Two-mode Dicke model of 2 + 5 qubits

Qubits with Pauli matrices X, Y, Z form groups of N = 2 and 5, and Σₛ sums over group s. They couple to two untruncated modes through q = a + a†, q′ = b + b† and yₛ = ΣₛXᵢ/√Nₛ. In units of a's quantum,
H = a†a + b†b + 0.5Σ₁Zᵢ + 2Σ₂Zᵢ + 0.4qy₁ + 0.4qy₂ − 0.25q′y₁ + 0.4q′y₂.
Enclose the ground energy E over all spin sectors, and ⟨q²⟩.

Bounds and percentage ranges are rounded outwards (lower ends down, upper ends up), and product states' energies are rounded up. Gaps and percentage errors come from the printed numbers.

With |A|² = A†A, a†a = |a − a†|²/4 + q²/4 − 1/2, so the commuting coordinates x = (q, q′, y₁, y₂) have the potential xᵀKx/4, with K = [1, 0, 0.8, 0.8; 0, 1, −0.5, 0.8; 0.8, −0.5, 0, 0; 0.8, 0.8, 0, 0]. The qubits' splittings are Δ = 1, 4. If each group were an oscillator (Holstein–Primakoff), the squared frequencies would be the eigenvalues of diag(1, 1, 1, 4)(K + diag(0, 0, 1, 4)), so z⁴ − 19z³ + 44.99z² − 23.63z + 0.9664 = 0 and z ≈ 0.0446, 0.685, 1.94, 16.3. The unrounded roots estimate E as (Σ√z − 7)/2 − 11 ≈ −11.2641. A product state with ⟨X⟩ = 0, 0, and each mode in its best Gaussian state, gives E ≤ −11.0000. Ritz's method on 8928 permutation-symmetric states about it gives E ≤ −11.2066, a gain of C ≈ 0.207.

From below, subtract |A|²/4 for one operator A on each mode and each qubit, as if the ground state were a Gaussian in x.
For a: A = (a − a†) + 0.852q − 0.006q′ + 0.475y₁ + 0.167y₂. Its commutator leaves (0.852 − 1)/2 = −0.074.
For b: A = (b − b†) − 0.006q + 0.914q′ − 0.281y₁ + 0.164y₂. Its commutator leaves (0.914 − 1)/2 = −0.043.
For a qubit of group 1: A = −icY + 1.128(X − y₁/√2) + (0.404q − 0.239q′ + 0.982y₁ − 0.005y₂)/√2. Its own X has the weight 1.128 + (0.982 − 1.128)/2 = 1.055, so c = 1/1.055 ≈ 0.94787 makes the commutator supply 0.5Z. In the sum over the group, Σ(X − y/√N)² = N − y² and its cross terms cancel, so the group costs 2(c² + 1.128²)/4 ≤ 1.0855.
For a qubit of group 2: A = −icY + 2.01(X − y₂/√5) + (0.331q + 0.325q′ − 0.013y₁ + 1.995y₂)/√5. Its own X has the weight 2.01 + (1.995 − 2.01)/5 = 2.007, so c = 4/2.007 ≈ 1.993024, and the cost is 5(c² + 2.01²)/4 ≤ 10.0154.
Let W's rows be the linear forms in x that end each A. What is left of K is
K + diag(0, 0, 1.128², 2.01²) − WᵀW = [0.001283, −0.000423, 0.001189, 0.000375; −0.000423, 0.001822, −0.001393, 0.001536; 0.001189, −0.001393, 0.003305, −0.002396; 0.000375, 0.001536, −0.002396, 0.005265].
That is positive semidefinite, with the nonzero pivots 0.0013, 0.0017, 0.0016, 0.0016, so E ≥ −0.074 − 0.043 − 1.0855 − 10.0154 = −11.2179.

With more digits, and with parts of W left out:
restriction | lower bound | gap/C | time
no x in the modes' A (adiabatic) | −12.001 | 3.8 | 10 ms
W diagonal | −12.353 | 5.5 | 20 ms
no q or q′ in the qubits' A | −11.595 | 1.9 | 20 ms
no y in the modes' A | −11.345 | 0.67 | 20 ms
no restriction | −11.2152 | 0.042 | 20 ms
The oscillator estimate is too low by 23% to 28% of C.

Re-optimized squares give H + 0.05q² ≥ −11.143 and H − 0.05q² ≥ −11.3099. Subtracting E ≤ −11.2066 and dividing shows 1.272 ≤ ⟨q²⟩ ≤ 2.066 in the ground state, where a's vacuum has 1.

With one thing changed, and C taken afresh in each row:
change | product state's ⟨X⟩ | its energy | oscillator estimate | E | gap/C
mode–qubit couplings × 0.25 | 0, 0 | −11.000000 | −11.011107 | [−11.011068, −11.011053] | 0.0014
× 0.5 | 0, 0 | −11.00000 | −11.04650 | [−11.04574, −11.04547] | 0.0059
× 0.75 | 0, 0 | −11.0000 | −11.1151 | [−11.1094, −11.1075] | 0.018
× 1.5 | 0.894, 0.245 | −11.346 | unstable | [−11.720, −11.628] | 0.33
× 2 | 0.977, 0.738 | −13.240 | unstable | [−13.610, −13.354] | 2.2
each N × 4 | 0, 0 | −44.0000 | −44.2641 | [−44.2421, −44.2346] | 0.032
each N × 20 | 0, 0 | −220.0000 | −220.2641 | [−220.2578, −220.2538] | 0.016